5 bosons with Coulomb and linear forces in 3D

In the 3D continuum (ħ = 1), 5 bosons have H = Σ pᵢ²/2 + Σ (−1/rᵢⱼ + 2rᵢⱼ), with 10 pairs. Bound the lowest energy E at zero total momentum.

Final and intermediate bounds are rounded outwards (lower ones down, upper ones up), with their coefficients rounded in the safe direction. Gaps come from the printed numbers.

1. Hall and Post's identity. At zero total momentum Σ pᵢ² = Σ (pᵢ − pⱼ)²/5, so H is 2/5 of a sum over pairs of h = −∇² − 5/(2r) + 5r.

2. A Coulomb envelope. Positive powers of r are convex in 1/r, so they lie above their tangents, and −∇² − g/r ≥ −g²/(2ℓ + 2)² at angular momentum ℓ.
Touching at r = 0.5, h ≥ −∇² + 5 − 3.75/r ≥ 5 − 3.75²/4 ≥ 1.484.
So E ≥ 4·1.484 ≥ 5.93.

3. Local energies. If φu > 0 and Q = r(h − ε)(φu)/φ ≥ 0, then h ≥ ε at that angular momentum, by Barta's inequality. The polynomial u is the series solution of Q = 0, cut off and rounded down.
ε = 2.1, φ = exp(−2.6r): Q = −ru″ − (2 − 5.2r)u′ + (2.7 − 8.86r + 5r²)u.
Then u = 1 + 1.35r gives Q ≥ 1.805r − 6.961r² + 6.75r³ ≥ 0, as 6.961² ≤ 4·1.805·6.75.
ε = 2.39, φ = exp(−3.4r): Q = −ru″ − (2 − 6.8r)u′ + (4.3 − 13.95r + 5r²)u.
Then u = 1 + 2.15r + 1.652r² gives Q ≥ 0.003r + 4.5783r² − 12.296r³ + 8.26r⁴ ≥ 0, as 12.296² ≤ 4·4.5783·8.26.
ε = 2.49, φ = exp(−3.9r): Q = −ru″ − (2 − 7.8r)u′ + (5.3 − 17.7r + 5r²)u.
Then u = 1 + 2.65r + 2.835r² + 1.445r³ gives Q ≥ 0.005r + 0.0065r² + 4.542r³ − 11.402r⁴ + 7.225r⁵ ≥ 0, as 11.402² ≤ 4·4.542·7.225.
ε = 2.53, φ = exp(−4.3r): Q = −ru″ − (2 − 8.6r)u′ + (6.1 − 21.02r + 5r²)u.
Then u = 1 + 3.05r + 3.969r² + 2.780r³ + 1.025r⁴ gives Q ≥ 0.001r + 0.0067r² + 0.00362r³ + 2.9219r⁴ − 7.6455r⁵ + 5.125r⁶ ≥ 0, as 7.6455² ≤ 4·2.9219·5.125.
The first polynomial gives E ≥ 4·2.1 = 8.4, and the last E ≥ 4·2.53 = 10.12.

4. A trial state. With all 5 in exp(−r²/2), the relative motion has the oscillator energy 6, half of it kinetic, and Σ⟨1/rᵢⱼ⟩ = 10·√(2/π) ≥ 7.9788 and Σ⟨rᵢⱼ⟩ = 10·2√(2/π) ≤ 15.958.

5. The upper bound. Stretching that state by t gives ⟨H⟩ ≤ 3/t² − 7.9788/t + 31.916t. At t = 0.43, E ≤ 11.40.

Result: 10.12 ≤ E ≤ 11.40. Relative to the trial state's kinetic energy, 3/0.43² ≈ 16.2, the gaps are 33.8% (Coulomb envelope), 18.5% (first polynomial) and 7.9% (last polynomial). The pair's numerical solution, which guided each ε, would give 10.29 (uncertified).

Second case. 5 bosons have H = Σ pᵢ²/2 + Σ (−1/rᵢⱼ + 5rᵢⱼ), with 10 pairs.

1. Hall and Post's identity. At zero total momentum Σ pᵢ² = Σ (pᵢ − pⱼ)²/5, so H is 2/5 of a sum over pairs of h = −∇² − 5/(2r) + 25r/2.

2. A Coulomb envelope.
Touching at r = 0.42, h ≥ −∇² + 10.5 − 4.705/r ≥ 10.5 − 4.705²/4 ≥ 4.965.
So E ≥ 4·4.965 = 19.86.

3. Local energies.
ε = 6.1, φ = exp(−3.3r): Q = −ru″ − (2 − 6.6r)u′ + (4.1 − 16.99r + 12.5r²)u.
Then u = 1 + 2.05r gives Q ≥ 4.945r − 22.33r² + 25.62r³ ≥ 0, as 22.33² ≤ 4·4.945·25.62.
ε = 6.5, φ = exp(−4.1r): Q = −ru″ − (2 − 8.2r)u′ + (5.7 − 23.31r + 12.5r²)u.
Then u = 1 + 2.85r + 2.71r² gives Q ≥ 0.045r + 5.957r² − 27.55r³ + 33.87r⁴ ≥ 0, as 27.55² ≤ 4·5.957·33.87.
ε = 6.87, φ = exp(−5r): Q = −ru″ − (2 − 10r)u′ + (7.5 − 31.87r + 12.5r²)u.
Then u = 1 + 3.75r + 5.62r² + 3.96r³ gives Q ≥ 0.035r + 0.0175r² + 16.26r³ − 55.96r⁴ + 49.5r⁵ ≥ 0, as 55.96² ≤ 4·16.26·49.5.
ε = 6.99, φ = exp(−5.6r): Q = −ru″ − (2 − 11.2r)u′ + (8.7 − 38.35r + 12.5r²)u.
Then u = 1 + 4.35r + 8.035r² + 7.963r³ + 4.153r⁴ gives Q ≥ 0.005r + 0.01r² + 0.00765r³ + 17.241r⁴ − 59.731r⁵ + 51.912r⁶ ≥ 0, as 59.731² ≤ 4·17.241·51.912.
The first polynomial gives E ≥ 4·6.1 = 24.4, and the last E ≥ 4·6.99 = 27.96.

4. A trial state. As in the last case.

5. The upper bound. Stretching that state by t gives ⟨H⟩ ≤ 3/t² − 7.9788/t + 79.79t. At t = 0.34, E ≤ 29.62.

Result: 27.96 ≤ E ≤ 29.62. Relative to the trial state's kinetic energy, 3/0.34² ≈ 26.0, the gaps are 37.5% (Coulomb envelope), 20.1% (first polynomial) and 6.4% (last polynomial). The pair's numerical solution would give 28.34 (uncertified).

Third case. 5 bosons have H = Σ pᵢ²/2 + Σ (−1/rᵢⱼ + 12rᵢⱼ), with 10 pairs.

1. Hall and Post's identity. At zero total momentum Σ pᵢ² = Σ (pᵢ − pⱼ)²/5, so H is 2/5 of a sum over pairs of h = −∇² − 5/(2r) + 30r.

2. A Coulomb envelope.
Touching at r = 0.34, h ≥ −∇² + 20.4 − 5.968/r ≥ 20.4 − 5.968²/4 ≥ 11.495.
So E ≥ 4·11.495 = 45.98.

3. Local energies.
ε = 13.5, φ = exp(−4.3r): Q = −ru″ − (2 − 8.6r)u′ + (6.1 − 31.99r + 30r²)u.
Then u = 1 + 3.0r gives Q ≥ 0.1 + 12.1r − 66.0r² + 90r³ ≥ 0, as 66.0² ≤ 4·12.1·90.
ε = 14.6, φ = exp(−5.5r): Q = −ru″ − (2 − 11r)u′ + (8.5 − 44.85r + 30r²)u.
Then u = 1 + 4.25r + 6.33r² gives Q ≥ 0.045r + 32.45r² − 156.5r³ + 189.9r⁴ ≥ 0, as 156.5² ≤ 4·32.45·189.9.
ε = 14.9, φ = exp(−6.3r): Q = −ru″ − (2 − 12.6r)u′ + (10.1 − 54.59r + 30r²)u.
Then u = 1 + 5.05r + 10.0r² + 8.94r³ gives Q ≥ 0.045r + 0.0405r² + 33.82r³ − 188.1r⁴ + 268.2r⁵ ≥ 0, as 188.1² ≤ 4·33.82·268.2.
ε = 15.25, φ = exp(−7.4r): Q = −ru″ − (2 − 14.8r)u′ + (12.3 − 70.01r + 30r²)u.
Then u = 1 + 6.15r + 16.10r² + 22.83r³ + 17.59r⁴ gives Q ≥ 0.055r + 0.0685r² + 142.35r⁴ − 546.58r⁵ + 527.7r⁶ ≥ 0, as 546.58² ≤ 4·142.35·527.7.
The first polynomial gives E ≥ 4·13.5 = 54, and the last E ≥ 4·15.25 = 61.

4. A trial state. As in the last case.

5. The upper bound. Stretching that state by t gives ⟨H⟩ ≤ 3/t² − 7.9788/t + 191.50t. At t = 0.27, E ≤ 63.31.

Result: 61 ≤ E ≤ 63.31. Relative to the trial state's kinetic energy, 3/0.27² ≈ 41.2, the gaps are 42.1% (Coulomb envelope), 22.6% (first polynomial) and 5.6% (last polynomial). The pair's numerical solution would give 61.78 (uncertified).